Contact forces on a line: energy bounds for ABCD with masses 2 : 6 : 3 : 1

Particles on a continuous line, at zero total momentum, have H = Σpᵢ²/2mᵢ − Σgᵢⱼ δ(xᵢ − xⱼ), with ħ = 1, masses m_A = 2, m_B = 6, m_C = 3 and m_D = 1, and couplings g_AB = 1, g_AC = 0, g_AD = 0, g_BC = 1, g_BD = 2 and g_CD = 1. Bound the bottom E of the spectrum of ABCD, and test its stability.

Bounds given as decimals are rounded outwards (lower ones down, upper ones up), and decimal values of ε down. Percentages come from the printed numbers.

Pairs. If the kinetic energy is shared out as Σaᵢⱼpᵢⱼ², with pᵢⱼ conjugate to xᵢ − xⱼ, each attractive pair contributes at least −g²/4a. With μ the reduced mass, the naive a = 1/(6μ) drops the pairs' overall motion, and Hall and Post's a = (mᵢ + mⱼ)/(2μΣm) does not. Their optimized version also mixes spectators' momenta into each pᵢⱼ (particles are numbered alphabetically). Percentages are gaps to the best upper bound, relative to its size.
The attractive pairs AB, BC, BD and CD get a = (1/9, 1/12, 7/36, 2/9) and E ≥ −9/4 − 3 − 36/7 − 9/8 = −645/56 (142%), or a = (2/9, 3/16, 49/144, 2/9) and E ≥ −9/8 − 4/3 − 144/49 − 9/8 ≥ −6.523 (37%). With p₁₂ = (p₁ − p₂)/2 − (169/406)p₃ − (177/406)p₄, p₂₃ = (p₂ − p₃)/2 + (41/150)p₁ + (11/50)p₄, p₂₄ = (p₂ − p₄)/2 + (83/218)p₁ + (67/218)p₃ and p₃₄ = (p₃ − p₄)/2 + (21/142)p₁ + (17/142)p₂, the shares can be a = (0.3157, 0.1923, 0.4659, 0.2630), rounded down, and E ≥ −5.189 (9.1%).

Orderings. Cut space into the orderings of the particles, and split each contact's g into shares y and y′ for the two orderings that meet there. In one ordering, give the particles numbers u that step up by y from left to right. Completing the squares |∂ᵢΨ + 2mᵢuᵢΨ|², with Σmu shifted to 0, absorbs those shares and leaves the energy ε = −2[Σmu² − (Σmu)²/Σm], so E ≥ min ε. One choice is y = g/2. Another is Barta's, 2mᵢuᵢ = −∂ᵢ ln ψ for ψ = exp(−Σκᵢⱼ|xᵢ − xⱼ|) with κ = μg, and then ε is ψ's local energy. Mirror images are counted together.
Here κ = 3/2 (AB), 0 (AC), 0 (AD), 2 (BC), 12/7 (BD) and 3/4 (CD).
ordering | ε for y = g/2 | 2mu from ψ | its ε
ABCD | −33/8 | −3/2, −31/14, 5/4, 69/28 | −239/56
ABDC | −105/8 | −3/2, −31/14, 27/28, 11/4 | −151/56
ACBD | −33/8 | −3/2, −11/4, 25/14, 69/28 | −41/8
ACDB | −299/24 | −3/2, −11/4, −27/28, 73/14 | −255/56
ADBC | −57/8 | −3/2, −69/28, 17/14, 11/4 | −279/56
ADCB | −33/8 | −3/2, −69/28, −5/4, 73/14 | −49/8
BACD | −59/24 | −73/14, 3/2, 5/4, 69/28 | −49/8
BADC | −33/8 | −73/14, 3/2, 27/28, 11/4 | −255/56
BCAD | −3/2 | −73/14, 5/4, 3/2, 69/28 | −49/8
BDAC | −6 | −73/14, 27/28, 3/2, 11/4 | −255/56
CABD | −33/8 | −11/4, −3/2, 25/14, 69/28 | −41/8
CBAD | −3 | −11/4, −17/14, 3/2, 69/28 | −279/56
Halving is limited by ABDC, where u = (0, 1/2, 3/2, 2) and E ≥ −2[63/4 − (21/2)²/12] = −105/8 (176%). Barta's choice is limited by ADCB, and gives E ≥ −49/8 (29%).

Best shares. Maximizing min ε, with y + y′ ≥ g at each contact, is a convex problem, whose solution is rounded here. The last column compares its multipliers with the orderings' probabilities in the best one-term trial state, each rounded so that they add up to 1.
ordering | y | ε | probability
ABCD | 0.28, 0.457, 0.967 | −4.790 | 0.141 / 0.144
ABDC | 0.282, 0.828, 0.033 | −4.787 | 0.093 / 0.115
ACBD | −0.066, 0.543, 1.111 | −4.787 | 0.147 / 0.141
ACDB | −0.118, 0.049, 0.889 | −4.792 | 0.068 / 0.066
ADBC | −0.725, 1.172, 0.468 | −4.788 | 0.121 / 0.121
ADCB | −0.756, 0.951, 0.532 | −4.787 | 0.084 / 0.071
BACD | 0.72, −0.136, 0.878 | −4.785 | 0.057 / 0.048
BADC | 0.718, 0.148, 0.122 | −4.798 | 0.037 / 0.039
BCAD | 0.578, 0.136, 0.756 | −4.790 | 0.054 / 0.051
BDAC | 0.954, −0.148, 0.118 | −4.793 | 0.035 / 0.038
CABD | 0.066, 0.516, 1.046 | −4.786 | 0.079 / 0.080
CBAD | 0.422, 0.484, 0.725 | −4.791 | 0.084 / 0.086
So E ≥ −4.798, and with six decimals in y, E ≥ −4.789 (0.67%, 0.09 s).

Upper bounds. The state exp(−Σ c × gap between neighbours) is continuous if each rate c depends only on the two groups that the gap separates, and an ordering then has weight Π1/c, as does its mirror image.
Barta's ψ has c = 3/2 (A|BCD), 73/14 (B|ACD), 11/4 (C|ABD), 69/28 (D|ABC), 26/7 (AB|CD), 17/4 (AC|BD) and 111/28 (AD|BC), and the weighted mean of its ε gives E ≤ −4.703. Rates (1.7, 5.1, 3, 2.4, 4.1, 4.2, 3.9) give −4.739, and a sum of six such terms gives −4.757 (4.4 s).

Result. The same method bounds the fragments, whose energies are the break-up thresholds. For the whole cluster, −4.789 ≤ E ≤ −4.757. The thresholds obey E(BCD) ≥ −3.990, E(ABD) ≥ −2.484, E(ABC) ≥ −1.788 and E(BD) + E(AC) ≥ −1.715, and the rest are no lower than the last, so ABCD is stable by at least 0.76.